The Neumann gap of a polyomino of 18 squares

· · · · A · ·
· · · · B · ·
· · · · C D E
· · · · F · ·
G H I J K · ·
L M N O · · ·
· · P Q R · ·

With ∂ψ/∂n = 0 on the boundary of these 18 unit squares, the continuum −∇² has λ₁ = 0. Bound λ₂. Does the Payne–Weinberger bound for convex regions survive?

Bounds are rounded outwards (lower ones down, upper ones up). Widths and ratios come from the printed bounds.

Let m be the mean of ψ on a square. Over adjacent pairs, Σ(m − m′)² ≤ ∫|∇ψ|², and the variance within the squares is at most ∫|∇ψ|²/π². Adding the variances between and within them gives 1/λ₂ ≤ 1/a + 1/π², where a is the gap of the squares' graph Laplacian.

Dropping LM, MN, NO and PQ leaves a tree. Join every pair of squares by its path. By Cauchy–Schwarz, 18/a is at most the largest total length of the paths through one link.

link | smaller side | sizes | each side's summed distances to it | total length
JK | ABCDEFK | 7, 11 | 17, 24 | 7×11 + 11×17 + 7×24 = 432
FK | ABCDEF | 6, 12 | 11, 35 | 6×12 + 12×11 + 6×35 = 414
IJ | GHILMNP | 7, 11 | 11, 30 | 7×11 + 11×11 + 7×30 = 408
CF | ABCDE | 5, 13 | 6, 47 | 5×13 + 13×6 + 5×47 = 378
HI | GHLM | 4, 14 | 4, 44 | 4×14 + 14×4 + 4×44 = 288
JO | OQR | 3, 15 | 3, 42 | 3×15 + 15×3 + 3×42 = 216
BC | AB | 2, 16 | 1, 63 | 2×16 + 16×1 + 2×63 = 174
CD | DE | 2, 16 | 1, 63 | 2×16 + 16×1 + 2×63 = 174
GH | GL | 2, 16 | 1, 59 | 2×16 + 16×1 + 2×59 = 166
OQ | QR | 2, 16 | 1, 57 | 2×16 + 16×1 + 2×57 = 162
IN | NP | 2, 16 | 1, 49 | 2×16 + 16×1 + 2×49 = 146
AB | A | 1, 17 | 0, 79 | 17 + 79 = 96
DE | E | 1, 17 | 0, 79 | 17 + 79 = 96
GL | L | 1, 17 | 0, 75 | 17 + 75 = 92
QR | R | 1, 17 | 0, 73 | 17 + 73 = 90
NP | P | 1, 17 | 0, 65 | 17 + 65 = 82
HM | M | 1, 17 | 0, 61 | 17 + 61 = 78

So a ≥ 1/24 and λ₂ ≥ 0.0414. The full Laplacian has the diagonal (1, 2, 3, 2, 1, 2, 2, 3, 3, 3, 2, 2, 3, 4, 3, 2, 3, 1). With 0.0692 taken off it, the pivots are 0.931, 0.856, 1.76, 1.36, 0.197, 0.252, 1.93, 2.41, 2.52, 2.53, −2.44, 1.28, 1.21, 2.12, 1.89, 1.28, 1.08, 0.00077. Only K's is negative, so a > 0.0692 and λ₂ ≥ 0.0687. From above, try a bilinear ψ with these corner values:

  ·   ·   ·   ·  24  24   ·   ·
  ·   ·   ·   ·  23  23   ·   ·
  ·   ·   ·   ·  20  19  20  21
  ·   ·   ·   ·  13  15  20  21
−13 −13 −11  −7   2   5   ·   ·
−13 −13 −11  −8  −4   2   ·   ·
−13 −13 −11 −10 −10 −11   ·   ·
  ·   · −11 −11 −11 −11   ·   ·

Summed from A to R, ∫|∇ψ|² = (6 + 76 + 192 + 94 + 6 + 700 + 0 + 24 + 76 + 352 + 252 + 0 + 24 + 34 + 136 + 4 + 6 + 4)/6 = 331, ∫ψ² = (19884 + 16294 + 10194 + 12364 + 15132 + 3106 + 6084 + 5196 + 3118 + 820 + 180 + 6084 + 5196 + 3616 + 2368 + 4162 + 3972 + 4162)/36 = 3387 and ∫ψ = −3. Without its mean, ψ gives λ₂ ≤ 0.0978. On triangles of diameter h, Crouzeix–Raviart elements with Liu's correction, and conforming linear ones, give these lower and upper bounds:

h | edges | lower | upper | width/upper | time
1 | 123 | 0.0773 | 0.0987 | 22% | 7 ms
1/2 | 462 | 0.0826 | 0.0912 | 9.4% | 10 ms
1/4 | 1788 | 0.0849 | 0.0884 | 4.0% | 30 ms
1/8 | 7032 | 0.0859 | 0.0873 | 1.6% | 0.2 s (also bounding λ₃ to λ₆)

The farthest corners are 7 apart across and 4 in height. For a convex region, Payne and Weinberger would give λ₂ ≥ π²/65 ≥ 0.1518. Here that is false: it is 1.74 times the upper bound 0.0873, and the bilinear trial state already refutes it.